Three qubits on a triangle with Heisenberg exchange, and one mode with anisotropic coupling

With Pauli matrices X, Y, Z and an untruncated oscillator a, in units of a's quantum,
H = −0.25(X₁X₂ + Y₁Y₂ + Z₁Z₂ + X₁X₃ + Y₁Y₃ + Z₁Z₃ + X₂X₃ + Y₂Y₃ + Z₂Z₃) + a†a + [(0.5(X₁ − X₃) + 0.25i(Y₁ − Y₃))a† + h.c.].
Bound the ground energy E from below, by sums of squares and by constraints on the ground state's moments.

Bounds are rounded outwards (lower ones down, upper ones up). Gaps and percentages come from the printed numbers, unless stated otherwise.

H is real and commutes with Z₁Z₂Z₃(−1)^(a†a) and the relabelling (3 → 1, 1 → 3, a → −a). A Ritz state with up to 10 quanta gives E ≤ −1.3054510, which is S ≈ 0.555 below the uncoupled level at −0.750. Dropping the square A†A with A = 0.5(X₁ − X₃) + 0.25i(Y₁ − Y₃) + a leaves −0.625 + 0.25(Z₁ + Z₃) − 0.25(X₁X₂ + Y₁Y₂ + Z₁Z₂ − X₁X₃ + Z₁Z₃ + X₂X₃ + Y₂Y₃ + Z₂Z₃) − 0.125Y₁Y₃, so E ≥ −1.9538, a gap of 1.2 S.

Any other squares A†A may be dropped too, if what remains acts on the qubits alone. Letting A combine a, a† and qubit operators of the same symmetry gives −1.3803, closing 88% of that gap. Further terms in A, the best pair first, with the runners-up in brackets:
Z₁Z₃a and Z₁Z₃a†: −1.3562, 92% closed (in their place, the pair with Z₁Z₂Z₃a would reach about −1.3572 and that with Y₁Z₂Y₃a −1.3612).
(Z₁a + Z₃a) and (Z₁a† + Z₃a†): −1.3103, 99% closed (in their place, the pair with (Z₁Z₂a + Z₂Z₃a) would reach about −1.3103 and that with X₁X₃a −1.3549).
X₁X₃a and X₁X₃a†: −1.30623, 99.9% closed (in their place, the pair with Y₁Y₃a would reach about −1.30623 and that with (i(X₁Y₃a + Y₁X₃a)) −1.30656).

Pruned and rounded, such a certificate is H = R + Σ Qᵢⱼvᵢ†vⱼ, with Q positive semidefinite and given by its lower triangle:
v = (X₁ − X₃, X₁Z₃ − Z₁X₃, i(Y₁Z₃ − Z₁Y₃), X₁Z₂Z₃ − Z₁Z₂X₃, i(Y₁Z₂Z₃ − Z₁Z₂Y₃), a, Z₁a + Z₃a, Z₁a† + Z₃a†, Z₁Z₃a, Z₁Z₃a†),
Q = [0.063; 0.002, 0.149; 0.037, −0.038, 0.164; −0.003, −0.008, 0.018, 0.008; −0.003, 0.04, −0.006, −0.002, 0.014; 0.119, 0.019, −0.008, −0.017, −0.004, 0.275; 0.008, 0.013, 0.008, −0.001, 0.003, 0.012, 0.003; −0.005, 0.05, −0.03, −0.005, 0.014, 0.003, 0.003, 0.021; 0.056, 0.095, 0.256, 0.022, 0.034, −0.024, 0.028, 0.003, 0.593; 0.011, −0.104, 0.062, 0.011, −0.028, −0.006, −0.006, −0.04, −0.006, 0.084].
Expanding reproduces H's terms with oscillators, for example:
X₁a: 0.119 + 0.013 + 0.05 + 0.256 + 0.062 = 0.5
iY₁a: −0.008 − 0.005 − 0.095 − 0.104 − 0.008 − 0.03 = −0.25
a†a: 0.275 + 2·0.003 + 2·0.021 + 0.593 + 0.084 = 1
X₁Z₂a: −0.001 − 0.005 + 0.034 − 0.028 = 0
iY₁Z₂a: −0.022 + 0.011 − 0.003 + 0.014 = 0
X₁Z₃a: 0.008 − 0.005 + 0.019 + 0.008 − 0.03 = 0
iY₁Z₃a: −0.056 + 0.011 − 0.013 + 0.05 + 0.008 = 0
X₁Z₂Z₃a: −0.017 + 0.003 + 0.014 = 0
iY₁Z₂Z₃a: 0.001 − 0.005 + 0.004 = 0
a²: 2·0.003 − 0.006 = 0
What remains is R = −0.922 − 0.004(Z₁ + Z₃) + 0.056Z₂ − 0.25(X₁X₂ + Y₁Y₂ + X₂X₃ + Y₂Y₃) − 0.128(Z₁Z₂ + Z₂Z₃) + 0.232X₁X₃ + 0.212Y₁Y₃ − 0.144Z₁Z₃ − 0.024X₁Z₂X₃ − 0.044Y₁Z₂Y₃ − 0.012Z₁Z₂Z₃, whose lowest eigenvalue gives E ≥ −1.358. This short version closes 92% of the first gap.

Allowing every A that is linear in the oscillator is the same as minimizing ⟨H⟩ over moments of degree 2 with all ⟨A†A⟩ ≥ 0, and gives −1.30623. An eigenstate also has ⟨[H, O]⟩ = 0, which that optimum violates. Of the most violated cases, these four gain most, with shares from unrounded bounds:
[H, X₁Z₂a] = −0.5Z₂ + 0.25Z₁Z₂ + 0.5X₁Z₂X₃ + 0.25iX₁Z₂Y₃ − 0.5i(Y₁a − Y₂a) − X₁Z₂a − 0.5i(X₁X₂Y₃a − X₁Y₂X₃a + Y₁Z₂Z₃a − Z₁Z₂Y₃a) − 0.5(Z₁Z₂a² − Z₁Z₂a†a) has the mean −0.0057. Imposed alone, it closes 4.1% of what is left.
[H, X₁a] = −0.5 + 0.25Z₁ + 0.5X₁X₃ + 0.25iX₁Y₃ − X₁a − 0.5i(Y₁Z₂a − Z₁Y₂a + Y₁Z₃a − Z₁Y₃a) − 0.5(Z₁a² − Z₁a†a) has the mean 0.0057. Imposed alone, it closes 4.1% of what is left.
[H, X₁Z₃a] = −0.5Z₃ + 0.25(X₁X₃ + Z₁Z₃) + 0.5iX₁Y₃ − 0.5i(Y₁a − Y₃a) − X₁Z₃a + 0.5i(X₁X₂Y₃a − X₁Y₂X₃a − Y₁Z₂Z₃a + Z₁Y₂Z₃a) − 0.5(X₁X₃a² − X₁X₃a†a + Z₁Z₃a² − Z₁Z₃a†a) + i(X₁Y₃a² + X₁Y₃a†a) has the mean 0.0036. Imposed alone, it closes under 1% of what is left.
[H, X₁Z₂Z₃a] = −0.5Z₂Z₃ + 0.25(X₁Z₂X₃ + Z₁Z₂Z₃) + 0.5iX₁Z₂Y₃ − 0.5i(Y₁Z₂a + Y₁Z₃a − Y₂Z₃a − Z₂Y₃a) − X₁Z₂Z₃a − 0.5(X₁Z₂X₃a² − X₁Z₂X₃a†a + Z₁Z₂Z₃a² − Z₁Z₂Z₃a†a) + i(X₁Z₂Y₃a² + X₁Z₂Y₃a†a) has the mean −0.0036. Imposed alone, it closes under 1% of what is left.
A ground state has ⟨O†[H, O]⟩ ≥ 0 as well, since O cannot lower its energy. One case limits the fourth moment:
O = a²: ⟨X₁a†²a − X₃a†²a + 0.5i(Y₁a†²a − Y₃a†²a) + 2a†²a²⟩ ≤ 0.

In the table O runs over the products whose commutator fits the degree, and ⟨Oᵢ†[H, Oⱼ]⟩ is a positive matrix. A row keeps the bound from a subset of its constraints if that came out higher.
constraints | moments | lower bound | gap/S | time
degree 2: squares | 59 | −1.30623 | 0.0014 | 20 ms
and [H, O] | 59 | −1.305498 | 8.5e-5 | 30 ms
and O†[H, O] | 59 | −1.305467 | 2.9e-5 | 0.2 s
degree 4: squares alone | 137 | −1.30622 | 0.0014 | 0.1 s
and O†[H, O] for O = a² | 137 | −1.305513 | 1.1e-4 | 90 ms
and [H, O] | 137 | −1.3054527 | 3.1e-6 | 0.1 s
and O†[H, O] | 137 | −1.3054527* | 3.1e-6 | 2 s
*Proved, but the solver was too inaccurate to tell whether these constraints give more.
Squares of degree 4 alone gain nothing beyond numerical accuracy, as their quartic terms cannot cancel. The solver's residuals are bounded with the ground state's ‖aᵏψ‖ ≤ 1.5ᵏ, which follows from taking those powers for O. Maximizing ⟨H⟩ under the last row's constraints gives E ≤ −1.30511 with no trial state.

With ⟨H⟩ held below the Ritz bound, the sixth row encloses these moments of the equal mixture of ground states:
moment | first row's optimum (uncertified) | proved
⟨X₁X₂⟩ | −0.089 | [−0.0896, −0.0894]
⟨Y₁Y₂⟩ | 0.157 | [0.1581, 0.1582]
⟨Z₁Z₂⟩ | 0.652 | [0.6525, 0.6527]
⟨X₁X₃⟩ | −0.498 | [−0.4980, −0.4978]
⟨Y₁Y₃⟩ | 0.117 | [0.1178, 0.1180]
⟨Z₁Z₃⟩ | 0.573 | [0.5737, 0.5738]
⟨X₁a⟩ | −0.527 | [−0.5241, −0.5239]
⟨iY₁a⟩ | 0.231 | [0.2305, 0.2306]
⟨a²⟩ | 0.412 | [0.4086, 0.4088]